The dipole moment μ_z of OF⁻ from density matrices under an energy cap

OF⁻ has a bond of 1.52 Å, with z pointing from O to F. Ĥ is the Coulomb Hamiltonian of 10 electrons (8 more are frozen) in 8 orbitals: 1π⁴ 5σ² 2π⁴ of Hartree–Fock (RHF) in aug-cc-pVDZ, and the span of their 3 most occupied MP2 natural virtuals. Its rounded integrals define a finite-basis problem, not the continuum one. Energies are in mEh, with totals counted from E(RHF) = −174.180 Eh. The Fock levels are 1π −355 (85% on F), 5σ −311 (69% on F), 2π −172 (85% on O), 6σ 664 (70% on O) and 3π 1255. Percentages are uncertified weights of orbitals on atoms and, below, of vectors in excitations i → a of the RHF determinant (only the largest are listed).

ψ is the lowest of 326 ¹A₁ states (in C₂v), and A is the dipole moment μ_z, Σqz over all charges q, about the centre of nuclear charge (in D). Operators are projected on these states. Enclose ⟨A⟩ in ψ by semidefinite programs over the 337 elements of the one- and two-electron density matrices, given the electron number N, the spin S and an upper bound U on the energy. Bounds are rounded outwards. Widths are taken from the printed bounds; other table entries, intermediate steps and diagnostics use unrounded values.

The one-electron matrix of A has the rounded eigenvalues −3.48 (×2), −3.09, 0.41 (×2), 3.12, 3.98 (×2), and the frozen electrons add 1.12. Filling the unrounded ones from either end with 5 pairs gives A₋ = −17.4 ≤ A ≤ A₊ = 25. Shell by shell, RHF gives 1.119 (frozen electrons) − 4×2.382 (1π) − 2×1.181 (5σ) + 4×2.869 (2π) ≈ 0.70. Every state has ⟨O†O⟩ ≥ 0 for O ~ aa (D), a†a† (Q) and a†a (G), and ⟨O†O + OO†⟩ ≥ 0 for aaa (T1) and a†aa (T2). For O ~ a†a that keep its spin and spatial symmetry, the eigenstate ψ also obeys 7 Brillouin equations ⟨[Ĥ, O]⟩ = 0 (B) and, being the lowest, stability, ⟨[O†, [Ĥ, O]]⟩ ≥ 0 (St). So ⟨A⟩ lies between the extremes of A over all density matrices that pass these tests and have ⟨Ĥ⟩ ≤ U; no gap is needed. With U = −93.10, from full CI, verified dual solutions give these intervals, whose widths are in units of 0.347, the distance from RHF's 0.703 to the uncertified true 1.050:
conditions | largest block | seconds | energy ≥ | ⟨A⟩ | width
D and occupations ≤ 2 | 15 | 0.37 | −9059 | [−14.0, 18.5] | 94
DQ | 15 | 0.47 | −516 | [−2.4, 6.2] | 25
DQG | 22 | 1.2 | −102.2 | [0.3, 1.9] | 4.6
DQG + B | 22 | 1.2 | −102.2 | [0.81, 1.36] | 1.6
DQG + T1 + T2 | 144 | 27 | −93.37 | [0.92, 1.19] | 0.78
DQG + T1 + T2 + B | 144 | 25 | −93.37 | [1.011, 1.094] | 0.24

B removes 66% of the DQG width. It cannot raise the energy bound, since the relaxed set is closed under orbital rotations. T1 and T2 take the distance from that bound to U from 9.1 to 0.27, for which a square-root law predicts a width of 1.6×√(0.27/9.1) ≈ 0.28; it is 0.27. Keeping occupations between 0 and 2, DQG + B gives [0.79, 1.38] without D, [0.4, 1.7] without Q and [−1.2, 5.5] without G.

On states of this N and S, with the squares O†O sorted by O's spin, the DQG certificates read, with rounded multipliers, A − 0.3 ⪰ 0.0411(U − Ĥ) + squares, whose mean in ψ includes 61% from singlet G, 14% from triplet Q and 13% from triplet G; and 1.9 − A ⪰ 0.0426(U − Ĥ) + squares, whose mean in ψ includes 68% from singlet G, 14% from triplet G and 8.7% from singlet Q. DQG's extreme one-electron density matrices (uncertified) differ most in:
element | of A | at the minimum | in ψ | at the maximum
5σ–6σ | 2.86 | −0.089 | 0.043 | 0.169
5σ | −1.18 | 1.950 | 1.944 | 1.914
2π–3π | 0.42 | −0.006 | −0.022 | −0.040
6σ | 1.21 | 0.068 | 0.060 | 0.100
The minimum has |⟨[Ĥ, O]⟩| = 250 for the rotation of 5σ into 6σ, and a violated doublet T2 condition, led by a†(1π) a(2π) a(3π). The maximum has |⟨[Ĥ, O]⟩| = 260 for the rotation of 5σ into 6σ, and a violated doublet T2 condition, led by a†(1π) a(2π) a(3π).

Looser caps give these intervals, beside the extremes over genuine states under the same cap:
cap U | all ¹A₁ states (uncertified) | DQG | DQG + B | DQG + B + St
none | – | [−17.4, 25.0] | [−16.8, 24.6] | [−5.8, 10.5]
0 (RHF) | [−1.3, 3.5] | [−1.4, 3.7] | [0.0, 2.4] | [0.0, 2.4]
−88.5 (CISD) | [0.5, 1.6] | [0.1, 2.1] | [0.75, 1.44] | [0.75, 1.44]
−93.10 (full CI) | [1.038, 1.062] | [0.3, 1.9] | [0.81, 1.36] | [0.81, 1.36]

Under the RHF and CISD caps, DQG + B gives a narrower interval than perfect knowledge of which density matrices belong to states would. With no cap, B and St leave 38% of DQG's interval, and B alone 98%. The RHF value, 0.7032, is first excluded by DQG + B, and DQG + T1 + T2 + B proves that correlation in this space raises ⟨A⟩ by 0.307 to 0.391 D. ⟨A⟩ is positive, as DQG is the first to prove.